Contact wells on a line

(a) A particle on the line has H = −d²/dx² − Σgᵢδ(x − xᵢ) (ħ²/2m = 1), with g = (−3, 3/2, 1/2, 3/2) at the points 0, 1, 2, 4. Enclose the lowest energy E₀.
(b) As in (a), with g = (−3, 3/2, 1/2, 2).
(c) As in (a), with g = (−3, 3/2, 1/2, 3).

Bounds are rounded outwards (lower ones down, upper ones up). Gaps and percentages come from the rounded numbers as printed.

(a) At fixed values v on the wells, the least ∫(ψ′² + κ²ψ²) is κv·Mv. A stretch of length L adds coth κL to M's diagonal at both ends and −1/sinh κL between them, and a half-line adds 1. So E₀ ≥ −κ² exactly when κM − diag g ≥ 0, and as no off-diagonal entry is positive it is enough that κ(Mv)ᵢ ≥ gᵢvᵢ for one positive v. Rational e^κ makes M rational.

κ = ln 4 gives (coth, 1/sinh) = (17/15, 8/15) for L = 1 and (257/255, 32/255) for L = 2. With v = (1, 1, 1, 1),
  (8/5) ln 4 ≥ −3, as (Mv)₁ = 32/15 − 8/15 = 8/5
  (6/5) ln 4 ≥ 3/2, as (Mv)₂ = −8/15 + 34/15 − 8/15 = 6/5
  (126/85) ln 4 ≥ 1/2, as (Mv)₃ = −8/15 + 182/85 − 32/255 = 126/85
  (32/17) ln 4 ≥ 3/2, as (Mv)₄ = −32/255 + 512/255 = 32/17
so E₀ ≥ −ln²4 > −1.922.

κ = ln(7/3) gives (coth, 1/sinh) = (29/20, 21/20) for L = 1 and (1241/1160, 441/1160) for L = 2. With v = (2, 11, 9, 14),
  −(133/20) ln(7/3) ≥ −6, as (Mv)₁ = 49/10 − 231/20 = −133/20
  (407/20) ln(7/3) ≥ 33/2, as (Mv)₂ = −21/10 + 319/10 − 189/20 = 407/20
  (1347/232) ln(7/3) ≥ 9/2, as (Mv)₃ = −231/20 + 26307/1160 − 3087/580 = 1347/232
  (5929/232) ln(7/3) ≥ 21, as (Mv)₄ = −3969/1160 + 16807/580 = 5929/232
so E₀ ≥ −ln²(7/3) > −0.718.

κ = ln(9/4) gives (coth, 1/sinh) = (97/65, 72/65) for L = 1 and (6817/6305, 2592/6305) for L = 2. Then v = (1, 4, 4, 6) has Mv = (−126/65, 32/5, 21416/6305, 68364/6305), and κv·Mv = (−126/65 + 128/5 + 85664/6305 + 410184/6305) ln(9/4) < −3 + 24 + 8 + 54 = Σgv². So E₀ ≤ −ln²(9/4) < −0.657.

So −0.718 ≤ E₀ ≤ −0.657, a gap of 9.1% of |E₀|. Numerically (uncertified) E₀ ≈ −0.6688. On the same scale the lower bounds −1.922 and −0.718 miss it by 187% and 7.4%, and the upper by 1.8%.

(b) κ = ln 4 gives (coth, 1/sinh) = (17/15, 8/15) for L = 1 and (257/255, 32/255) for L = 2. With v = (1, 1, 1, 1),
  (8/5) ln 4 ≥ −3, as (Mv)₁ = 32/15 − 8/15 = 8/5
  (6/5) ln 4 ≥ 3/2, as (Mv)₂ = −8/15 + 34/15 − 8/15 = 6/5
  (126/85) ln 4 ≥ 1/2, as (Mv)₃ = −8/15 + 182/85 − 32/255 = 126/85
  (32/17) ln 4 ≥ 2, as (Mv)₄ = −32/255 + 512/255 = 32/17
so E₀ ≥ −ln²4 > −1.922.

κ = ln 3 gives (coth, 1/sinh) = (5/4, 3/4) for L = 1 and (41/40, 9/40) for L = 2. With v = (1, 2, 2, 6),
  (3/4) ln 3 ≥ −3, as (Mv)₁ = 9/4 − 3/2 = 3/4
  (11/4) ln 3 ≥ 3, as (Mv)₂ = −3/4 + 5 − 3/2 = 11/4
  (17/10) ln 3 ≥ 1, as (Mv)₃ = −3/2 + 91/20 − 27/20 = 17/10
  (117/10) ln 3 ≥ 12, as (Mv)₄ = −9/20 + 243/20 = 117/10
so E₀ ≥ −ln²3 > −1.207.

κ = ln(11/4) gives (coth, 1/sinh) = (137/105, 88/105) for L = 1 and (14897/14385, 3872/14385) for L = 2. Then v = (1, 4, 4, 16) has Mv = (−22/21, 656/105, 24488/14385, 151008/4795), and κv·Mv = (−22/21 + 2624/105 + 97952/14385 + 2416128/4795) ln(11/4) < −3 + 24 + 8 + 512 = Σgv². So E₀ ≤ −ln²(11/4) < −1.023.

So −1.207 ≤ E₀ ≤ −1.023, a gap of 18% of |E₀|. Numerically (uncertified) E₀ ≈ −1.0281. On the same scale the lower bounds −1.922 and −1.207 miss it by 87% and 17%, and the upper by 0.50%.

(c) κ = ln(9/2) gives (coth, 1/sinh) = (85/77, 36/77) for L = 1 and (6577/6545, 648/6545) for L = 2. With v = (1, 1, 1, 10),
  (18/11) ln(9/2) ≥ −3, as (Mv)₁ = 162/77 − 36/77 = 18/11
  (14/11) ln(9/2) ≥ 3/2, as (Mv)₂ = −36/77 + 170/77 − 36/77 = 14/11
  (4262/6545) ln(9/2) ≥ 1/2, as (Mv)₃ = −36/77 + 13802/6545 − 1296/1309 = 4262/6545
  (130572/6545) ln(9/2) ≥ 30, as (Mv)₄ = −648/6545 + 26244/1309 = 130572/6545
so E₀ ≥ −ln²(9/2) > −2.263.

κ = ln 4 gives (coth, 1/sinh) = (17/15, 8/15) for L = 1 and (257/255, 32/255) for L = 2. Then v = (0, 0, 0, 1) has Mv = (0, 0, −32/255, 512/255), and κv·Mv = (512/255) ln 4 < 3 = Σgv². So E₀ ≤ −ln²4 < −1.921.

So −2.263 ≤ E₀ ≤ −1.921, a gap of 15% of |E₀|. Numerically (uncertified) E₀ ≈ −2.2529. On the same scale the lower bound misses it by 0.45%, and the upper by 15%.